Boundary terms in a cluster bound for the infinite-U Hubbard model on the square lattice at n = 5/6

Spin-½ electrons move on an infinite two-dimensional lattice, and the operators c are projected so that no site is doubly occupied. The bond vectors, in the lattice basis, are (1,0), (0,1). Each site has four bonds.

  H = −Σ_bonds t T_ij,

with T_ij = Σ_σ (c†_iσ c_jσ + h.c.) and n_i = n_i↑ + n_i↓. Here t = 1. There are n = 5/6 electrons per site, and e is the ground-state energy per site.

Take the cluster 00 01 02 10 11 12 21, with sites numbered 1 to 7 in that order. Sites are named by position, so 10 is the site at (1,0). Which equalities between the means of equivalent operators raise its lower bound on e most, starting from equal weights?

Bounds are rounded outwards (lower ones down, upper ones up). Gaps and percentages come from the printed numbers.

Averaging a ground state over the lattice's symmetries keeps its energy and gives equivalent terms equal means. So if a cluster operator h has the same total coefficient, for each type of term, as one cell of H − μ Σ n_i, then e − (5/6)μ = ⟨h⟩, which is at least the lowest level λ of h over all sectors of particle number and Sᶻ. Each bound has its own best μ, and a cluster's means refer to a mixture of the lowest states of h with the right density. The cluster has the bonds 12 14 23 25 36 45 56 57. Equal weights give
  h = −0.25(T_12 + T_14 + T_23 + T_25 + T_36 + T_45 + T_56 + T_57) − μ[(1/7)(n_1 + n_2 + n_3 + n_4 + n_5 + n_6 + n_7)],
and e ≥ −0.6872 at μ ≈ 2.35. The largest sector has 210 states. Some of the means that should agree are (uncertified)
  T_12 0.345, T_14 0.250, T_25 0.501, T_45 0.395, T_57 0.266;
  n_1 0.869, n_2 0.749, n_4 0.862, n_5 0.680, n_7 0.944.

Upper bounds come from trial states. Uncorrelated sites, filled at random, have energy 0. A Fermi sea with one fixed spin direction on each site (a net spin of 0.42 per site) gives e ≤ −0.5068. Separate strips holding 7/8 of the bonds, in matrix-product states of bond dimension 50, give e ≤ −0.4732. A gap is the distance from a lower bound to −0.5068, relative to the energy 0.5068 gained over the uncorrelated sites.

If operators F and G are equivalent in the lattice, a multiple of F − G may be added to h, and the best one forces ⟨F⟩ = ⟨G⟩. Below, operators are averaged over the permutations generated by (1 3)(4 6). We write S_i for the spin at i and S_ij = ½ c†_i σ c_j + h.c. (σ being the Pauli matrices). For the five types of operator whose means disagree most, among simple ones on up to three orbitals, imposing just the most violated relation gives
  n_1 n_4 − n_2 n_5, with mean 0.283: e ≥ −0.6645;
  n_7 − n_5, with mean 0.264: e ≥ −0.6445;
  n_7 T_25 − n_2 T_57, with mean 0.256: e ≥ −0.6726;
  n_1 T_25 − n_5 T_14, with mean 0.255: e ≥ −0.6699;
  T_25 − T_14, with mean 0.251: e ≥ −0.6714.
Each step below makes such trials and keeps the best, reoptimizing all coefficients. An arrow is a translation, and ~ another symmetry.
step | F | G | their sites | ⟨F⟩, ⟨G⟩ before | both after | lower bound | its rise as a share of the starting gap
1 | n_7 | n_5 | 21 → 11 | 0.944, 0.680 | 0.806 | −0.6445 | 24%
2 | n_4 n_6 | n_2 n_7 | 10 12 ~ 01 21 | 0.758, 0.586 | 0.663 | −0.6359 | 4.8%
3 | T_16 | T_17 | 00 12 ~ 00 21 | 0.228, 0.054 | 0.205 | −0.6350 | 0.5%
4 | n_1 n_3 n_5 | n_2 n_4 n_6 | 00 02 11 ~ 01 10 12 | 0.560, 0.497 | 0.529 | −0.6335 | 0.8%
5 | T_57 | T_25 | 11 21 → 01 11 | 0.338, 0.301 | 0.307 | −0.6327 | 0.4%
6 | n_7 S_1·S_4 | n_4 S_2·S_3 | 21 00 10 ~ 10 01 02 | 0.126, 0.100 | 0.114 | −0.6318 | 0.5%
7 | T_27 | T_13 | 01 21 ~ 00 02 | −0.228, −0.277 | −0.248 | −0.6307 | 0.6%
8 | S_1·S_7 | S_1·S_6 | 00 21 ~ 00 12 | 0.158, 0.133 | 0.150 | −0.6304 | 0.2%
9 | S_4·S_7 | S_2·S_4 | 10 21 ~ 01 10 | 0.164, 0.132 | 0.137 | −0.6302 | 0.1%
10 | n_2 T_47 | n_1 T_35 | 01 10 21 ~ 00 02 11 | −0.198, −0.254 | −0.245 | −0.6301 | 0.1%
11 | n_4 S_2·S_5 | n_5 S_1·S_4 | 10 01 11 ~ 11 00 10 | 0.114, 0.093 | 0.110 | −0.6295 | 0.3%
12 | S_1·S_47 | S_7·S_15 | 00 10 21 ~ 21 00 11 | −0.045, −0.059 | −0.055 | −0.6289 | 0.3%

At step 2 the largest mismatch, 0.195 between S_1·S_6 and S_1·S_7, would have gained 0.0001, against 0.0086 for the one kept. Steps 2, 3, 4, 6, 7, 8, 9, 10, 11 and 12 bring in operators that h did not contain. Rounded to three decimals, the final certificate, at μ = 2.38, adds to h
  0.444(n_7 − n_5) + 0.156(n_4 n_6 − n_2 n_7) − 0.004(T_16 − T_17) + 0.12(n_1 n_3 n_5 − n_2 n_4 n_6) + 0.105(T_57 − T_25) + 0.125(n_7 S_1·S_4 − n_4 S_2·S_3) + 0.036(T_27 − T_13) − 0.007(S_1·S_7 − S_1·S_6) + 0.018(S_4·S_7 − S_2·S_4) + 0.037(n_2 T_47 − n_1 T_35) + 0.048(n_4 S_2·S_5 − n_5 S_1·S_4) + 0.086(S_1·S_47 − S_7·S_15).
With 0, 1, 2, … electrons the lowest levels are about 0.00, −1.19, −1.97, −2.40, −2.599, −2.612, −2.612, −2.49. The proved minimum gives e ≥ −2.6125 + 2.38 × 5/6 ≥ −0.6292. A separate certificate, not shown, has less rounded coefficients, and its own minimum over all particle numbers gives −0.6289.

Optimizing the weights of H's terms imposes 8 relations and gives −0.6308. Whole families add to that:
family | more relations | lower bound | share of that gap closed
+ S_k·S_ij | 41 | −0.6216 | 7.4%
+ n_k S_i·S_j | 41 | −0.6240 | 5.5%
+ n_k T_ij | 41 | −0.6262 | 3.7%
+ S_i·S_j | 9 | −0.6297 | 0.9%
+ n_i n_j | 9 | −0.6302 | 0.5%
+ n_k n_i n_j | 14 | −0.6302 | 0.5%
+ T_ij | 5 | −0.6303 | 0.4%
+ the families on up to two orbitals together | 23 | −0.6286 | 1.8%
The single families' largest mismatches at the optimized weights are S_1·S_23 0.055 against S_7·S_25 −0.022; n_7 S_1·S_4 0.126 against n_1 S_5·S_7 −0.029; n_1 T_34 0.221 against n_2 T_17 0.065; S_1·S_3 0.160 against S_2·S_7 −0.032; n_1 n_7 0.683 against n_1 n_6 0.680; n_1 n_4 n_7 0.529 against n_1 n_2 n_6 0.523; T_16 0.215 against T_17 0.060.

Result: −0.6216 ≤ e ≤ −0.5068, a gap of 23%. The lower bound comes from adding the family S_k·S_ij, by a separate certificate that is not shown.